Sharing out the kinetic energy in H₅⁴⁺ as a piece of the face-centred cubic lattice

Nuclei 1–5, each of charge 1, are fixed at (0,0,0), (0,1,1), (1,1,0), (2,1,1) and (3,2,1), in units of 0.8/√2. An electron in ℝ³, at distances r₁, …, r₅ from them, has H = −½Δ − 1/r₁ − … − 1/r₅ in atomic units. How well do fragments of fewer than 5 nuclei bound its ground energy E from below?

Bounds are rounded outwards (lower ones down, upper ones up). Gaps, and the percentages of them closed, come from the printed bounds.

The point group is C₁, and no two sites are equivalent. The distances are
site | to 1 | to 2 | to 3 | to 4 | to 5
1 | 0 | 0.8 | 0.8 | 1.39 | 2.12
2 | 0.8 | 0 | 0.8 | 1.13 | 1.79
3 | 0.8 | 0.8 | 0 | 0.8 | 1.39
4 | 1.39 | 1.13 | 0.8 | 0 | 0.8
5 | 2.12 | 1.79 | 1.39 | 0.8 | 0

If H is an average of Hamiltonians with charges on fewer sites, E is at least the average of their ground energies, since H's ground state is a trial state for each of these fragments. Single atoms do best with charge 5 each and the weights 1/5, 1/5, 1/5, 1/5 and 1/5, which gives E ≥ −12.5. For more sites, a search with linear programs picks weights, and charges in steps of 0.5. Beyond pairs it skips some sets of sites, favouring the most spread out. Pairs are certified in spheroidal coordinates, larger fragments by Birman–Schwinger.

With nearest-neighbour pairs:
−½Δ − 2.5/r₁ − 2.5/r₂ (sites 0.8 apart) ≥ −6.892, weight 1/5
−½Δ − 2.5/r₁ − 2.5/r₃ (sites 0.8 apart) ≥ −6.892, weight 1/5
−½Δ − 2.5/r₂ − 2.5/r₃ (sites 0.8 apart) ≥ −6.892, weight 1/5
−½Δ − 2.5/r₄ − 2.5/r₅ (sites 0.8 apart) ≥ −6.892, weight 2/5
The charges add up: (1/5)(2.5) + (1/5)(2.5) = 1 on {1}; (1/5)(2.5) + (1/5)(2.5) = 1 on {2}; (1/5)(2.5) + (1/5)(2.5) = 1 on {3}; (2/5)(2.5) = 1 on {4}; (2/5)(2.5) = 1 on {5}. So E ≥ −(1/5)(6.892) − (1/5)(6.892) − (1/5)(6.892) − (2/5)(6.892) ≥ −6.892.

With all pairs:
−½Δ − 2.5/r₁ − 2.5/r₄ (sites 1.39 apart) ≥ −5.317, weight 2/5
−½Δ − 2/r₂ − 2.5/r₃ (sites 0.8 apart) ≥ −5.925, weight 2/9
−½Δ − 2.5/r₂ − 2.5/r₅ (sites 1.79 apart) ≥ −4.739, weight 4/45
−½Δ − 3/r₂ − 3/r₅ ≥ −6.348, weight 1/9
−½Δ − 2.5/r₃ − 2.5/r₅ (sites 1.39 apart) ≥ −5.317, weight 8/45
The charges add up: (2/5)(2.5) = 1 on {1}; (2/9)(2) + (4/45)(2.5) + (1/9)(3) = 1 on {2}; (2/9)(2.5) + (8/45)(2.5) = 1 on {3}; (2/5)(2.5) = 1 on {4}; (4/45)(2.5) + (1/9)(3) + (8/45)(2.5) = 1 on {5}. So E ≥ −(2/5)(5.317) − (2/9)(5.925) − (4/45)(4.739) − (1/9)(6.348) − (8/45)(5.317) ≥ −5.516.

With triples:
−½Δ − 1.5/r₁ − 1.5/r₂ − 2/r₄ (sites 0.8, 1.39, 1.13 apart) ≥ −5.023, weight 1/4
−½Δ − 2/r₁ − 1/r₃ − 2/r₄ (sites 0.8, 1.39, 0.8 apart) ≥ −5.247, weight 1/4
−½Δ − 1.5/r₁ − 1.5/r₃ − 2/r₅ (sites 0.8, 2.12, 1.39 apart) ≥ −4.402, weight 1/12
−½Δ − 1.5/r₂ − 1.5/r₃ − 2/r₅ (sites 0.8, 1.79, 1.39 apart) ≥ −4.543, weight 5/12
The charges add up: (1/4)(1.5) + (1/4)(2) + (1/12)(1.5) = 1 on {1}; (1/4)(1.5) + (5/12)(1.5) = 1 on {2}; (1/4)(1) + (1/12)(1.5) + (5/12)(1.5) = 1 on {3}; (1/4)(2) + (1/4)(2) = 1 on {4}; (1/12)(2) + (5/12)(2) = 1 on {5}. So E ≥ −(1/4)(5.023) − (1/4)(5.247) − (1/12)(4.402) − (5/12)(4.543) ≥ −4.828.

With quadruples:
−½Δ − 1/r₁ − 1/r₂ − 1.5/r₃ − 1.5/r₅ (sites 0.8, 0.8, 2.12, 0.8, 1.79, 1.39 apart) ≥ −4.580, weight 1/4
−½Δ − 1.5/r₁ − 1.5/r₂ − 1.5/r₄ − 1/r₅ (sites 0.8, 1.39, 2.12, 1.13, 1.79, 0.8 apart) ≥ −5.092, weight 1/4
−½Δ − 1.5/r₁ − 1/r₃ − 1.5/r₄ − 0.5/r₅ (sites 0.8, 1.39, 2.12, 0.8, 1.39, 0.8 apart) ≥ −4.234, weight 1/4
−½Δ − 1.5/r₂ − 1.5/r₃ − 1/r₄ − 1/r₅ (sites 0.8, 1.13, 1.79, 0.8, 1.39, 0.8 apart) ≥ −4.969, weight 1/4
The charges add up: (1/4)(1) + (1/4)(1.5) + (1/4)(1.5) = 1 on {1}; (1/4)(1) + (1/4)(1.5) + (1/4)(1.5) = 1 on {2}; (1/4)(1.5) + (1/4)(1) + (1/4)(1.5) = 1 on {3}; (1/4)(1.5) + (1/4)(1.5) + (1/4)(1) = 1 on {4}; (1/4)(1.5) + (1/4)(1) + (1/4)(0.5) + (1/4)(1) = 1 on {5}. So E ≥ −(1/4)(4.580) − (1/4)(5.092) − (1/4)(4.234) − (1/4)(4.969) ≥ −4.719.

All 5 nuclei together, with 8 Sturmian shells each, give −4.5509 ≤ E ≤ −4.5428 in 2.3 s. Gaps are measured from −4.5428.
fragments | site sets tried | lower | gap/(−E) | previous gap closed | added time
atoms | 5 | −12.5 | 175% | – | –
nearest-neighbour pairs | 5 | −6.892 | 52% | 70% | 0.2 s
all pairs | 10 | −5.516 | 21% | 59% | 0.3 s
triples | 7 | −4.828 | 6.3% | 71% | 23 s
quadruples | 4 | −4.719 | 3.9% | 38% | 34 s

By weight, the chosen pairs are 1.34 apart, against 1.18 over all 10 pairs. Searching again without one pair takes −5.516 to −5.663 for {1,4}, −5.625 for {3,5}, −5.608 for {2,3} and −5.563 for {2,5}. The pair bound lets each fragment choose its own state, with these uncertified moments:
state | ⟨−½Δ⟩ | ⟨1/r⟩ at 1 | ⟨1/r⟩ at 2 | ⟨1/r⟩ at 3 | ⟨1/r⟩ at 4 | ⟨1/r⟩ at 5
{1,4}, charges 2.5, 2.5 | 2.82 | 1.63 | – | – | 1.63 | –
{2,3}, charges 2, 2.5 | 3.45 | – | 1.76 | 2.34 | – | –
{2,5}, charges 2.5, 2.5 | 2.73 | – | 1.49 | – | – | 1.49
{2,5}, charges 3, 3 | 4.02 | – | 1.73 | – | – | 1.73
{3,5}, charges 2.5, 2.5 | 2.82 | – | – | 1.63 | – | 1.63
all 5 | 1.7 | 1.19 | 1.34 | 1.59 | 1.32 | 0.798
On average they pay 3.09 of kinetic energy for 8.61 of attraction, where the real state pays 1.7 for 6.2.

The nuclei repel by at least 9.608, so the −6.892 from nearest-neighbour pairs, unlike the atoms' bound, puts this geometry above −0.5, the energy of hydrogen and 4 distant bare nuclei.